29 free fermions in a polyomino of 15 squares

· · · A · ·
· · B C · ·
· · D E F ·
· G H I J K
L M N O · ·

A to O are unit squares. Spinless fermions fill the lowest 29 levels λₙ of the continuum −∇² in their union, which has hard walls. Bound each level and the total energy. Is Weyl's two-term formula a bound?

Bounds are rounded outwards (lower ones down, upper ones up). Gaps and percentages come from the printed numbers.

With area 15, the Li–Yau bound on the sum is 2π×29²/15 ≥ 352.2. Cutting the region into rectangles, and freeing each side that isn't entirely wall, lowers every level. A rectangle's levels are π² times the sum of (half-waves/length)² along x and y:

piece | size | hard on | levels/π²
AC | 1×2 | right, top | (1/2)² + (1/4)² = 5/16; (1/2)² + (3/4)² = 13/16; (1/2)² + (5/4)² = 29/16; (3/2)² + (1/4)² = 37/16; too high: (3/2)² + (3/4)² = 45/16
B, G | 1×1 | left, top | (1/2)² + (1/2)² = 1/2; too high: (1/2)² + (3/2)² = 5/2
DEHINO | 2×3 | bottom | 0 + (1/6)² = 1/36; 0 + (1/2)² = 1/4; (1/2)² + (1/6)² = 5/18; (1/2)² + (1/2)² = 1/2; 0 + (5/6)² = 25/36; (1/2)² + (5/6)² = 17/18; 1 + (1/6)² = 37/36; 1 + (1/2)² = 5/4; 0 + (7/6)² = 49/36; (1/2)² + (7/6)² = 29/18; 1 + (5/6)² = 61/36; 0 + (3/2)² = 9/4; (3/2)² + (1/6)² = 41/18; 1 + (7/6)² = 85/36; too high: (1/2)² + (3/2)² = 5/2
F | 1×1 | right, top | (1/2)² + (1/2)² = 1/2; too high: (1/2)² + (3/2)² = 5/2
JK | 2×1 | right, bottom | (1/4)² + (1/2)² = 5/16; (3/4)² + (1/2)² = 13/16; (5/4)² + (1/2)² = 29/16; (1/4)² + (3/2)² = 37/16; too high: (3/4)² + (3/2)² = 45/16
LM | 2×1 | left, bottom | (1/4)² + (1/2)² = 5/16; (3/4)² + (1/2)² = 13/16; (5/4)² + (1/2)² = 29/16; (1/4)² + (3/2)² = 37/16; too high: (3/4)² + (3/2)² = 45/16

Hard partitions raise every level:

piece | size | levels/π²
A, F, L | 1×1 | 1 + 1 = 2; too high: 1 + 2² = 5
BCDE | 2×2 | (1/2)² + (1/2)² = 1/2; (1/2)² + 1 = 5/4; 1 + (1/2)² = 5/4; 1 + 1 = 2; (1/2)² + (3/2)² = 5/2; (3/2)² + (1/2)² = 5/2; 1 + (3/2)² = 13/4; (3/2)² + 1 = 13/4; too high: (1/2)² + 2² = 17/4
GHIMNO | 3×2 | (1/3)² + (1/2)² = 13/36; (2/3)² + (1/2)² = 25/36; (1/3)² + 1 = 10/9; 1 + (1/2)² = 5/4; (2/3)² + 1 = 13/9; 1 + 1 = 2; (4/3)² + (1/2)² = 73/36; (1/3)² + (3/2)² = 85/36; (2/3)² + (3/2)² = 97/36; (4/3)² + 1 = 25/9; (5/3)² + (1/2)² = 109/36; 1 + (3/2)² = 13/4; (5/3)² + 1 = 34/9; (4/3)² + (3/2)² = 145/36; (1/3)² + 2² = 37/9; too high: 2² + (1/2)² = 17/4
JK | 2×1 | (1/2)² + 1 = 5/4; 1 + 1 = 2; (3/2)² + 1 = 13/4; too high: (1/2)² + 2² = 17/4

Crouzeix–Raviart levels μₙ on triangles of diameter at most h give 1/λₙ ≤ 1/μₙ + (0.1893h)² (Liu). This proves λ₃₁ ≥ 33.7, which lets the Lehmann–Goerisch method turn 30 piecewise polynomial Ritz functions into lower bounds. Level by level, there are four lower bounds and two upper ones:

n | ≥ cut | ≥ enclosing 6×5 box | ≥ Liu | ≥ Lehmann | ≤ Ritz | ≤ partitioned
1 | 0.27 | 0.66 | 1.99 | 2.01097 | 2.01099 | 3.57
2 | 2.46 | 1.49 | 3.73 | 3.74709 | 3.74710 | 4.94
3 | 2.74 | 1.85 | 4.99 | 5.01853 | 5.01855 | 6.86
4 | 3.08 | 2.67 | 6.41 | 6.44963 | 6.44964 | 10.97
5 | 3.08 | 2.86 | 7.46 | 7.50729 | 7.50731 | 12.34
6 | 3.08 | 3.82 | 9.51 | 9.59455 | 9.59459 | 12.34
7 | 4.93 | 4.04 | 10.05 | 10.14163 | 10.14166 | 12.34
8 | 4.93 | 4.64 | 10.45 | 10.52101 | 10.52104 | 12.34
9 | 4.93 | 4.78 | 12.38 | 12.46506 | 12.46508 | 14.26
10 | 4.93 | 5.96 | 12.93 | 13.01861 | 13.01864 | 19.74
11 | 6.85 | 6.02 | 13.20 | 13.28758 | 13.28760 | 19.74
12 | 8.01 | 6.59 | 14.04 | 14.14008 | 14.14011 | 19.74
13 | 8.01 | 7.24 | 15.80 | 15.92329 | 15.92332 | 19.74
14 | 8.01 | 7.41 | 16.50 | 16.60946 | 16.60948 | 19.74
15 | 9.32 | 7.93 | 17.60 | 17.74449 | 17.74452 | 19.74
16 | 10.14 | 8.43 | 18.31 | 18.50412 | 18.50418 | 20.02
17 | 12.33 | 8.78 | 19.60 | 19.73920 | 19.73921 | 23.31
18 | 13.43 | 10.14 | 20.47 | 20.67265 | 20.67271 | 24.68
19 | 15.90 | 10.26 | 21.77 | 22.00650 | 22.00659 | 24.68
20 | 16.72 | 10.40 | 22.68 | 22.91728 | 22.91736 | 26.60
21 | 17.88 | 10.70 | 23.90 | 24.19819 | 24.19838 | 27.42
22 | 17.88 | 10.96 | 24.85 | 25.17197 | 25.17218 | 29.89
23 | 17.88 | 11.44 | 25.35 | 25.63182 | 25.63208 | 32.08
24 | 22.20 | 12.33 | 26.76 | 27.08523 | 27.08561 | 32.08
25 | 22.48 | 13.17 | 27.18 | 27.49718 | 27.49753 | 32.08
26 | 22.82 | 13.42 | 28.32 | 28.69372 | 28.69436 | 32.08
27 | 22.82 | 13.82 | 29.32 | 29.70470 | 29.70577 | 37.29
28 | 22.82 | 14.25 | 30.54 | 30.92932 | 30.93112 | 39.76
29 | 23.30 | 14.48 | 31.20 | 31.67270 | 31.67507 | 40.58

Below, bracketing sums the cut and partitioned columns, and the finer Liu row and the last row sum theirs. The other rows are separate runs. Rows with a polynomial degree use Lehmann–Goerisch and Ritz, on meshes that are plain or graded towards the re-entrant corners. Liu's totals are compared with the last upper bound.

method | size | total ≥ | total ≤ | gap/upper | time
bracketing | 7 and 6 pieces | 333 | 631 | 47% | –
Liu, h = 0.35 | 676 edges | 445.7 | – | 13% | 0.1 s
Liu, h = 0.088 | 11344 edges | 507.2 | – | 1.1% | 3.0 s
degree 2 | 197 functions | no bound, as Ritz value 30 is 35.38 | 538.0 | – | 20 ms
degree 3 | 475 functions | 499 | 515 | 3.1% | 80 ms
degree 3, graded | 1087 functions | 505.5 | 513.5 | 1.6% | 0.2 s
degree 5, graded | 4871 functions | 512.6038 | 512.6118 | 0.0016% | 0.6 s

With perimeter 22, Weyl's (15λ − 22√λ)/(4π) = n − 1/2 gives 2.93, 4.30, 5.55, 6.74, 7.89, 9.01, 10.1, 11.2, 12.3, 13.3, 14.4, 15.4, 16.4, 17.4, 18.4, 19.5, 20.5, 21.5, 22.4, 23.4, 24.4, 25.4, 26.4, 27.4, 28.3, 29.3, 30.3, 31.2, 32.2. It is over 0.6% too high for n = 1, 2, 3, 4, 5, 8, 10, 11, 12, 13, 14, 15, 16, 17, 18, 19, 20, 21, 22, 23, 24, 25, 26, 27, 28 and 29 and over 0.6% too low for n = 6 and 9, so it bounds the levels from neither side. Its total is 528.